Four electrons on a sphere

Four electrons move on a continuous sphere of radius R = 2 bohr. In units of R and ħ²/mR², and with angular momenta l, H = Σ½lᵢ² + ΣV over six pairs, with V = 2/r along the chord r. E is the lowest level of symmetry ⁵Pᵉ.

Bounds are rounded outwards (lower ones down, upper ones up). Gaps come from the printed numbers.

Shells l = 0, 1, 2, 3, … have energies 0, 1, 3, 6, … This symmetry first occurs in the configuration sp²d, and has 1, 1, 1, 2, 4, 1, 3, … multiplets at kinetic energies 5, 8, 9, 10, 13, 14, 15, … So r ≤ 2 gives E ≥ 5 + 6 × 1 = 11.

In Legendre polynomials 1/r = ΣPₖ and r = 4/3 − (4/5)P₁ − (4/21)P₂ − (4/45)P₃ − … By exchange symmetry and angular momentum J, that state and the first of some other symmetries have these numbers of pairs.
pair | J | ⟨1/r⟩ = ⟨P₀⟩ + ⟨P₁⟩ + … | ⟨r⟩ | ⁵Pᵉ | ⁵Dᵉ | ³Sᵉ | ⁵Fᵉ
sp, antisymmetric | 1 | 1 − 1/3 = 2/3 | 8/5 | 2 | 2 | 3/2 | 2
sp, symmetric | 1 | 1 + 1/3 = 4/3 | 16/15 | 0 | 0 | 1/2 | 0
sd, antisymmetric | 2 | 1 + 0 − 1/5 = 4/5 | 48/35 | 1 | 1 | 1 | 1
p², antisymmetric | 1 | 1 + 0 − 1/5 = 4/5 | 48/35 | 1 | 1 | 0 | 1
p², symmetric | 2 | 1 + 0 + 1/25 = 26/25 | 232/175 | 0 | 0 | 1 | 0
pd, antisymmetric | 1 | 1 − 1/15 + 1/5 − 9/35 = 92/105 | 48/35 | 1/2 | 9/10 | 3/2 | 0
pd, antisymmetric | 2 | 1 + 1/5 − 1/5 − 3/35 = 32/35 | 128/105 | 3/2 | 1/6 | 0 | 2/3
pd, antisymmetric | 3 | 1 − 2/5 + 2/35 − 3/245 = 158/245 | 1208/735 | 0 | 14/15 | 0 | 4/3
pd, symmetric | 1 | 1 + 1/15 + 1/5 + 9/35 = 32/21 | 128/105 | 0 | 0 | 1/2 | 0
For ⁵Pᵉ, first order is 5 + 2 × (1.3333 + 0.8000 + 0.8000 + 0.4381 + 1.3714), so E ≤ 14.486. Bazley's V ≥ Π(ΠV⁻¹Π)⁻¹Π, with Π projecting on this configuration, puts 1/⟨r⟩ for ⟨1/r⟩, giving 5 + 2 × (1.2500 + 0.7292 + 0.7292 + 0.3646 + 1.2305) ≈ 13.607, but the untouched levels start at 8, so only that much is proved.

Projecting V + c on all products under a kinetic cut leaves the others above cut − 6c. For example 1/(V + 3.6) ≈ 0.189 − 0.0455P₁ − 0.0283P₂ − 0.0193P₃ − … Against Rayleigh–Ritz there, relative to the Coulomb shift 9.21:
cut | multiplets | c | lower | upper | gap | time
10 | 3 | 0 | 10.000 | 14.364 | 47% | 30 ms
15 | 10 | 0.1 | 14.091 | 14.245 | 1.7% | 80 ms
20 | 21 | 0.9 | 14.165 | 14.216 | 0.55% | 0.20 s
27 | 49 | 2.1 | 14.188 | 14.209 | 0.23% | 0.50 s
36 | 106 | 3.6 | 14.194 | 14.208 | 0.15% | 2.7 s
At the last cut c = 0 would give 14.185. Altogether 14.194 ≤ E ≤ 14.208. In the trial state's main configurations, the projected (and trial) state has weight 0.957 (0.955) in sp²d, 0.017 (0.017) in spdf, 0.015 (0.015) in sd³, 0.008 (0.008) in p²d² and 0.001 (0.001) in pd²f, and its pairs average P₁ ≈ −0.124 (−0.124), P₂ ≈ −0.112 (−0.112) and P₃ ≈ −0.028 (−0.028).

The same method encloses those other symmetries' lowest levels.
symmetry | first in | first order | lowest level | against E
⁵Dᵉ | sp²d | 5 + 2 × (1.3333 + 0.8000 + 0.8000 + 0.7886 + 0.1524 + 0.6019) ≈ 13.952 | [13.775, 13.792] | 0.402 to 0.433 below
³Sᵉ | sp²d | 5 + 2 × (1.0000 + 0.6667 + 0.8000 + 1.0400 + 1.3143 + 0.7619) ≈ 16.166 | [14.99, 15.23] | 0.782 to 1.036 above
⁵Fᵉ | sp²d | 5 + 2 × (1.3333 + 0.8000 + 0.8000 + 0.6095 + 0.8599) ≈ 13.805 | [13.627, 13.640] | 0.554 to 0.581 below